Three-index conditions on a few orbitals: HPO⁺ with P–O at 3 Å, (7e, 7o)

The model geometry is Cs, with these bond lengths in Å: P–O 1.48; P–H 1.48. Angle: H–P–O 106°. From there P–O is set to 3 Å, the pieces moving rigidly. H is the Coulomb Hamiltonian of 7 electrons in the 7 natural orbitals of a ²A′ CASSCF/cc-pVDZ solution, with 8 inner orbitals (7 a′, 1 a″) kept full. This finite model is defined by its integrals in double precision, and its lower bounds say nothing about the continuum.

Orbitals (Cs labels; main atomic weights; outer means beyond the valence shells):
1 (a′): on O; O 2p 84%, O 2s 13%
2 (a′): on P; P 3s 68%, P 3p 26%
3 (a″): π(P–O); O 2p 51%, P 3p 49%
4 (a′): O 2p
5 (a″): π*(P–O); P 3p 51%, O 2p 49%
6 (a′): P 3p
7 (a′): outer O p

The determinant Φ with occupations |2221000⟩ and unpaired spins up lies at −415.4811 hartree. E is H's lowest doublet eigenvalue, in millihartree (mEh) from there, and −E will be called the correlation energy. On which orbitals must T1 and T2′ be imposed to mend the DQG lower bound?

Energy bounds are rounded outwards (lower ones down, upper ones up). The gaps and percentages that follow come from the printed numbers.

⟨H⟩ is linear in the one- and two-electron density matrices (the moments), so its minimum under conditions that every state obeys is a lower bound, here certified in interval arithmetic. The minimizing moments are called the optimum. With annihilators a, occupations n = a†a and their total N, ⟨B†B⟩ ≥ 0 for any linear combination B of monomials aa (D), a†a† (Q) or a†a (G). For aaa (T1) or a†aa (T2), the three-electron terms cancel in ⟨B†B + BB†⟩ ≥ 0. T2′ is ⟨B†B + CC†⟩ ≥ 0, where C is of type a†aa and B adds single annihilators to it. With S_z = S = 1/2, the sum rules are ⟨X(N↑ − 4)⟩ = ⟨X(N↓ − 3)⟩ = ⟨XS₊⟩ = 0 for X = 1 or a†a.

Full CI (404 ²A′ functions) gives a state Ψ with the leading weights |2221000⟩ 0.392, |2201200⟩ 0.333, |2211100⟩ 0.238, |2021020⟩ 0.0098, |2001220⟩ 0.0084, |2011120⟩ 0.0060 and occupations 1.984, 1.948, 1.062, 1.000, 0.939, 0.056, 0.012. With such a weight, Φ may lie well above the Hartree–Fock determinant, which would make relative gaps look smaller. Ψ proves E ≤ −277.0112 and is numerically exact, so a lower bound's gap to that is its own slack. DQG gives E ≥ −284.59 in 1.2 s, a gap of 7.5788 mEh, or 2.7% of the correlation energy.

Restricted to k orbitals, T1 and T2′ are matrices with one row for each operator, or C(2k,3) + 2k C(2k,2) + 2k rows. The DQG optimum, with (uncertified) occupations 1.972, 1.931, 1.096, 1.001, 0.906, 0.079, 0.014, violates them by over 10⁻⁵ on 12 of the 21 pairs, 33 of the 35 triples and 35 of the 35 quadruples of orbitals. An eigenvalue is the least value of a condition's mean square over B with coefficients of norm 1. Each line below adds the conditions on one of the most violated sets to DQG, or on all sets of a size at once, as separate matrices.
orbitals | rows | lowest eigenvalue | E ≥ | DQG gap closed
{2,4} | 32 | −0.0055 | −284.35 | 3.2%
{4,6} | 32 | −0.0052 | −284.57 | 0.3%
{2,3,5} | 116 | −0.019 | −283.09 | 20%
{3,5,6} | 116 | −0.012 | −284.33 | 3.4%
{2,4,6} | 116 | −0.0067 | −284.20 | 5.1%
{2,3,5,7} | 288 | −0.023 | −282.46 | 28%
{1,3,5,6} | 288 | −0.022 | −283.63 | 13%
{2,3,4,5} | 288 | −0.022 | −283.00 | 21%
{2,3,5,6} | 288 | −0.019 | −282.60 | 26%
all pairs | 672 | – | −284.21 | 5.0%
all triples | 4060 | – | −281.99 | 34%

Now grow the best of those quadruples, 2 [on P], 3 [π(P–O)], 5 [π*(P–O)] and 7 [outer O p], by adding each time the orbital that exposes the lowest eigenvalue. The DQG optimum violates T1 on the set. Take B₁ = a₅↓a₅↑a₂↓, B₂ = a₅↑a₃↓a₂↓ and B₃ = a₅↓a₃↓a₂↑ (braces are anticommutators).
rounded mean of | Ψ | DQG
{B₁†, B₁} = n₂↓n₅↑n₅↓ + (1−n₂↓)(1−n₅↑)(1−n₅↓) = 1 − n₂↓ − n₅↑ − n₅↓ + n₂↓n₅↑ + n₂↓n₅↓ + n₅↑n₅↓ | 0.3460 | 0.3253
{B₂†, B₂} = n₂↓n₃↓n₅↑ + (1−n₂↓)(1−n₃↓)(1−n₅↑) | 0.0406 | 0.0393
{B₃†, B₃} = n₂↑n₃↓n₅↓ + (1−n₂↑)(1−n₃↓)(1−n₅↓) | 0.0055 | 0.0012
{B₁†, B₂} = −[n₂↓n₅↑ − (1−n₂↓)(1−n₅↑)]a†₅↓a₃↓ = (1 − n₂↓ − n₅↑)a†₅↓a₃↓ | 0.1109 | 0.1123
{B₁†, B₃} = [n₅↓ + (1−n₅↓)]a†₂↓a†₅↑a₃↓a₂↑ = a†₂↓a†₅↑a₃↓a₂↑ | 0.0000 | −0.0081
{B₂†, B₃} = [n₃↓ + (1−n₃↓)]a†₂↓a†₅↑a₅↓a₂↑ = a†₂↓a†₅↑a₅↓a₂↑ | −0.0004 | 0.0024
For B = B₁ − 3B₂ + 3B₃, the last column gives ⟨B†B + BB†⟩ = 0.3253 + 9×0.0393 + 9×0.0012 − 6×0.1123 − 6×0.0081 − 18×0.0024 = −0.0758, against 0.1027 in Ψ.
The DQG optimum violates T2′ on the set. Take B₁ = n₂↑a₃↓, B₂ = n₂↓a₃↓ and B₃ = a†₂↑a₅↑a₂↓.
rounded mean of | Ψ | DQG
{B₁†, B₁} = n₂↑n₃↓ + n₂↑(1−n₃↓) = n₂↑ | 0.974 | 0.966
{B₂†, B₂} = n₂↓n₃↓ + n₂↓(1−n₃↓) | 0.974 | 0.966
{B₃†, B₃} = (1−n₂↑)n₂↓n₅↑ + n₂↑(1−n₂↓)(1−n₅↑) | 0.001 | −0.003
{B₁†, B₂} = n₂↑n₂↓n₃↓ + n₂↑n₂↓(1−n₃↓) = n₂↑n₂↓ | 0.973 | 0.965
{B₁†, B₃} = −a†₂↑a†₃↓a₂↑a†₂↑a₅↑a₂↓ = −a†₂↑a†₃↓a₅↑a₂↓ | 0.000 | 0.008
{B₂†, B₃} = −a†₂↑a₅↑a₂↓a†₂↓a†₃↓a₂↓ = a†₂↑a†₃↓a₅↑a₂↓ | 0.000 | −0.008
The last column's −0.003 for B₃ is already impossible, and the cross terms make it worse. For B = B₁ − B₂ − B₃, ⟨B†B + BB†⟩ = 0.966 + 0.966 − 0.003 − 2×0.965 − 2×0.008 − 2×0.008 = −0.033, against 0.003 in Ψ. With 288 rows on {2,3,5,7} (2.3 s), E ≥ −282.46: 28% of the DQG gap is closed.

Adding orbital 1, 4 or 6 would expose an eigenvalue of −0.0059, −0.0033 or −0.012, so 6 [P 3p] is next. The previous optimum violates T1 on the enlarged set. Take B₁ = a₆↓a₅↑a₂↓ and B₂ = a₆↑a₃↓a₂↓.
rounded mean of | Ψ | optimum
{B₁†, B₁} = n₂↓n₅↑n₆↓ + (1−n₂↓)(1−n₅↑)(1−n₆↓) = 1 − n₂↓ − n₅↑ − n₆↓ + n₂↓n₅↑ + n₂↓n₆↓ + n₅↑n₆↓ | 0.0027 | 0.0054
{B₂†, B₂} = n₂↓n₃↓n₆↑ + (1−n₂↓)(1−n₃↓)(1−n₆↑) | 0.0022 | 0.0008
{B₁†, B₂} = [n₂↓ + (1−n₂↓)]a†₅↑a†₆↓a₆↑a₃↓ = a†₅↑a†₆↓a₆↑a₃↓ | 0.0001 | −0.0063
In the last column the cross term's size exceeds the Cauchy–Schwarz limit √(0.0054×0.0008) = 0.0021. For B = B₁ + B₂, ⟨B†B + BB†⟩ = 0.0054 + 0.0008 − 2×0.0063 = −0.0064, against 0.0051 in Ψ.
The previous optimum violates T2′ on the enlarged set. Take B₁ = a†₃↓a₆↓a₂↓ and B₂ = a†₅↑a₆↑a₂↓.
rounded mean of | Ψ | optimum
{B₁†, B₁} = n₂↓(1−n₃↓)n₆↓ + (1−n₂↓)n₃↓(1−n₆↓) = n₃↓ − n₂↓n₃↓ + n₂↓n₆↓ − n₃↓n₆↓ | 0.0024 | 0.0048
{B₂†, B₂} = n₂↓(1−n₅↑)n₆↑ + (1−n₂↓)n₅↑(1−n₆↑) | 0.0023 | 0.0026
{B₁†, B₂} = −[n₂↓ + (1−n₂↓)]a†₅↑a†₆↓a₆↑a₃↓ = −a†₅↑a†₆↓a₆↑a₃↓ | −0.0001 | 0.0063
In the last column the cross term's size exceeds the Cauchy–Schwarz limit √(0.0048×0.0026) = 0.0035. For B = B₁ − B₂, ⟨B†B + BB†⟩ = 0.0048 + 0.0026 − 2×0.0063 = −0.0052, against 0.0049 in Ψ. With 580 rows on {2,3,5,6,7} (3.3 s), E ≥ −281.09: 46% of the DQG gap is closed.

Adding orbital 1 or 4 would expose an eigenvalue of −0.012 or −0.0061, so 1 [on O] is next. The previous optimum violates T1 on the enlarged set. Take B₁ = a₃↑a₂↓a₁↓, B₂ = a₃↓a₂↓a₁↑ and B₃ = a₆↑a₅↓a₂↓.
rounded mean of | Ψ | optimum
{B₁†, B₁} = n₁↓n₂↓n₃↑ + (1−n₁↓)(1−n₂↓)(1−n₃↑) = 1 − n₁↓ − n₂↓ − n₃↑ + n₁↓n₂↓ + n₁↓n₃↑ + n₂↓n₃↑ | 0.5940 | 0.6050
{B₂†, B₂} = n₁↑n₂↓n₃↓ + (1−n₁↑)(1−n₂↓)(1−n₃↓) | 0.4332 | 0.4527
{B₃†, B₃} = n₂↓n₅↓n₆↑ + (1−n₂↓)(1−n₅↓)(1−n₆↑) | 0.0021 | 0.0019
{B₁†, B₂} = [n₂↓ + (1−n₂↓)]a†₁↓a†₃↑a₃↓a₁↑ = a†₁↓a†₃↑a₃↓a₁↑ | −0.0010 | −0.0045
{B₁†, B₃} = −[n₂↓ + (1−n₂↓)]a†₁↓a†₃↑a₆↑a₅↓ = −a†₁↓a†₃↑a₆↑a₅↓ | −0.0201 | −0.0392
{B₂†, B₃} = −[n₂↓ + (1−n₂↓)]a†₁↑a†₃↓a₆↑a₅↓ = −a†₁↑a†₃↓a₆↑a₅↓ | 0.0134 | 0.0339
For B = B₁ − B₂ + 10B₃, the last column gives ⟨B†B + BB†⟩ = 0.6050 + 0.4527 + 100×0.0019 + 2×0.0045 − 20×0.0392 − 20×0.0339 = −0.2053, against 0.5692 in Ψ.
The previous optimum violates T2′ on the enlarged set. Take B₁ = a†₂↓a₅↑a₃↓ and B₂ = a†₂↓a₂↑a₁↓.
rounded mean of | Ψ | optimum
{B₁†, B₁} = (1−n₂↓)n₃↓n₅↑ + n₂↓(1−n₃↓)(1−n₅↑) = n₂↓ − n₂↓n₃↓ − n₂↓n₅↑ + n₃↓n₅↑ | 0.0427 | 0.0447
{B₂†, B₂} = n₁↓n₂↑(1−n₂↓) + (1−n₁↓)(1−n₂↑)n₂↓ | 0.0007 | 0.0001
{B₁†, B₂} = [(1−n₂↓) + n₂↓]a†₃↓a†₅↑a₂↑a₁↓ = a†₃↓a†₅↑a₂↑a₁↓ | 0.0011 | 0.0083
In the last column the cross term's size exceeds the Cauchy–Schwarz limit √(0.0447×0.0001) = 0.0021. For B = B₁ − 4B₂, ⟨B†B + BB†⟩ = 0.0447 + 16×0.0001 − 8×0.0083 = −0.0201, against 0.0451 in Ψ. With 1,024 rows on {1,2,3,5,6,7} (6.4 s), E ≥ −277.907: 88% of the DQG gap is closed.

Orbital 4 [O 2p] comes last. With 1,652 rows on {1,2,3,4,5,6,7} (14 s), E ≥ −277.1221: 99% of the DQG gap is closed, and 0.1109 mEh (0.040% of the correlation energy) is left.

So 6 of the 7 orbitals, with 62% of the rows, bring 89% of what all 7 gain.